A two-dimensional donor with Rashba coupling, in a Zeeman field

In effective atomic units, H = ½p² + 1.5(σ_xp_y − σ_yp_x) − 0.1σ_z − 1/r, with Pauli matrices σ. Enclose E, the lowest level with J_z = L_z + σ_z/2 = −1/2, in the 2D continuum.

Bounds, including intermediate ones, are rounded outwards (lower ones down, upper ones up), and each ε up to which W ≥ 0 is proved is rounded down. Gaps and percentages come from the printed numbers.

Without the attraction, H₀ has the lowest band ½p² − √((1.5p_y)² + (1.5p_x)² + 0.1²). At its minimum the spin makes an angle with the field whose cosine is 2/45, and the energy is E₀ = −1.5²/2 − 0.1²/4.5 ≈ −1.12722.

Absorbing the coupling into a matrix gauge field costs at most (2.25 + 2.25)/2, so the diamagnetic inequality gives E ≥ −2 − 2.25 − 0.1 = −4.35. Giving 0.285p² to the attraction puts its lowest level in this sector, n = 1/2, at −2/0.57. Then the band of H₀ − 0.285p² starts at −1.5²/0.86 − 0.43·0.1²/4.5 ≥ −2.618. Together, E ≥ −6.127. From above, the trial function e^(−λr) with n, m, spin = 1/2, 0, ↓ has ⟨H⟩ = 0.5λ² − 2λ + 0.1, and λ = 2 gives E ≤ −1.9.

To prove E ≥ ε, show that H − ε has no negative eigenvalue. For a share t of the kinetic energy, write H − ε = [t(p² + λ²)/2 − 1/r] + W. The bracket is diagonal in the Sturmians, which are Coulomb functions with the common exponent λ and ⟨1/r⟩ = 1. Its entries are tλn − 1, with n = radial nodes + |m| + ½, so only the first few are negative. If W ≥ 0, then W ≥ WP(PWP)⁻¹PW for any projector P (Aronszajn), and with P on a few Sturmians that leaves a finite matrix. For one function φ, with w = ⟨s, Wφ⟩ on each Sturmian s, the determinant changes sign, so that one negative eigenvalue is lifted, if ⟨φ, Wφ⟩ + Σw²/(tλn − 1) < 0. Sturmians left out of a table have w = 0.

Take t = 0.453, λ = 3 and ε = −4.12. Then the band of H₀ − 0.2265p² starts at −1.5²/1.094 − 0.547·0.1²/4.5 ≥ −2.05789. That is at least ε + tλ²/2 = −2.0815, so W ≥ 0. For the single Sturmian φ with n, m, spin = 1/2, 0, ↓,
  Wφ = [0.8205/r − 0.38 + 1.5(σ_xp_y − σ_yp_x) − 0.1σ_z]φ.
The table has each operator's element between s and φ at λ = 1. By scaling, w is their sum with the weights −0.38/3 ≈ −0.126667, 1.5 and −0.1/3 ≈ −0.0333333, plus 0.8205 for s = φ.
s (n, m, spin) | overlap | σ_xp_y − σ_yp_x | σ_z | w | tλn − 1 | w²/(tλn − 1)
1/2, 0, ↓ | 1/2 | 0 | −1/2 | 0.77383 | −0.3205 | −1.8684
3/2, 0, ↓ | −1/2 | 0 | 1/2 | 0.046667 | 1.0385 | 0.00210
3/2, −1, ↑ | 0 | −√2/2 | 0 | −1.0607 | 1.0385 | 1.0834
The last column and ⟨φ, Wφ⟩ = 0.77383 add up to −0.0091 < 0. That lifts the bracket's only negative entry, so E ≥ −4.12.

A mixture φ = Σ c·s does better, at t = 0.41, λ = 3 and ε = −3.83. Then the band of H₀ − 0.205p² starts at −1.5²/1.18 − 0.59·0.1²/4.5 ≥ −1.90810. That covers ε + tλ²/2 = −1.985. With ⟨X⟩ for ⟨s, Xφ⟩ at λ = 3,
  w = ⟨s, Wφ⟩ = 1.77·n·c − 0.67⟨1⟩ + 1.5⟨σ_xp_y − σ_yp_x⟩ − 0.1⟨σ_z⟩.
s (n, m, spin) | c | ⟨1⟩ | ⟨σ_xp_y − σ_yp_x⟩ | ⟨σ_z⟩ | w | tλn − 1 | w²/(tλn − 1)
1/2, 0, ↓ | 20 | 3.500 | −4.950 | −3.500 | 8.280 | −0.385 | −178.1
3/2, 0, ↓ | −1 | −3.500 | 1.225 | 3.500 | 1.178 | 0.845 | 1.642
3/2, −1, ↑ | 7 | 3.7887 | −14.849 | 3.7887 | −6.606 | 0.845 | 51.64
5/2, 0, ↓ | −1 | −0.5000 | 4.950 | 0.5000 | 3.285 | 2.075 | 5.201
5/2, −1, ↑ | −1 | −2.8541 | 1.2247 | −2.8541 | −0.3903 | 2.075 | 0.073
7/2, 0, ↓ | 0 | 0.5000 | −1.225 | −0.5000 | −2.123 | 3.305 | 1.364
7/2, −1, ↑ | 0 | 0.4714 | 1.732 | 0.4714 | 2.235 | 3.305 | 1.511
Here Σ cw = 115.3 and the last column sums to −116.7. Their total is negative, so E ≥ −3.83.

Now P takes all Sturmians with n ≤ N. The upper bound is Rayleigh–Ritz's in the same shells, with its own λ, and both are checked in interval arithmetic.
N | functions | λ | t | lower | upper | gap/binding | seconds, given λ
1/2 | 1 | 2.9 | 0.47 | −4.11 | −1.9 | 0.83 | 0.009
3/2 | 3 | 2.8 | 0.45 | −3.837 | −3.67 | 0.063 | 0.009
5/2 | 5 | 2.8 | 0.447 | −3.7925 | −3.770 | 0.0085 | 0.01
9/2 | 9 | 2.8 | 0.446 | −3.787496 | −3.78725 | 9.2e-5 | 0.01
13/2 | 13 | 2.8 | 0.446 | −3.7874392 | −3.7874367 | 9.4e-7 | 0.01
With E₀ = −2029/1800, the binding energy obeys 2.6602144 ≤ E₀ − E ≤ 2.6602170, and relative gaps use its lower end. The earlier lower bounds fall short of the best upper one by 21% (diamagnetic inequality), 88% (shared kinetic energy), 13% (one-function projection) and 1.6% (mixture).

Perturbation theory from −2 adds 0.1 at first order, and −2.25 (|m| = 1) at second order. Its total, −4.150, is below the best lower bound by 14% of the binding energy.

At N = 9/2 and λ = 2.8, a small t leaves more Sturmians with tλn < 1, and a large t makes W ≥ 0 fail sooner:
t | 1/(tλ) | W ≥ 0 is proved up to ε = | lower
0.04 | 8.93 | −1.331 | none found
0.1 | 3.57 | −1.644 | −3.7909
0.2 | 1.79 | −2.193 | −3.78813
0.446 | 0.801 | −3.781 | −3.787496
0.72 | 0.496 | −6.841 | −6.85

The best Ritz function's moments (uncertified), with the first trial's in brackets, are ⟨1/r⟩ ≈ 4.37 (4.00), ⟨r⟩ ≈ 0.441 (0.500), ⟨σ_xp_y − σ_yp_x⟩ ≈ −2.19 (0) and ⟨σ_z⟩ ≈ −0.418 (−1.00). The weights of abs(m) = 0 and 1 are 0.7091 and 0.2909.

Other levels, bounded the same way:
sector | level | lower | upper | level − E ≥ | ≤
J_z = 1/2 | 1 | −3.8761 | −3.8758 | −0.0887 | −0.0883
J_z = 3/2 | 1 | −1.9012 | −1.9011 | 1.8862 | 1.8864
J_z = −3/2 | 1 | −1.8852 | −1.8851 | 1.9022 | 1.9024

Varying a factor on the coupling:
factor | E₀ | binding at least | at most
0.3 | −0.1259 | 1.9833 | 1.9834
0.7 | −0.5558 | 2.3514 | 2.3515
1 | −2029/1800 | 2.6602 | 2.6603
1.4 | −2.206 | 3.0736 | 3.0737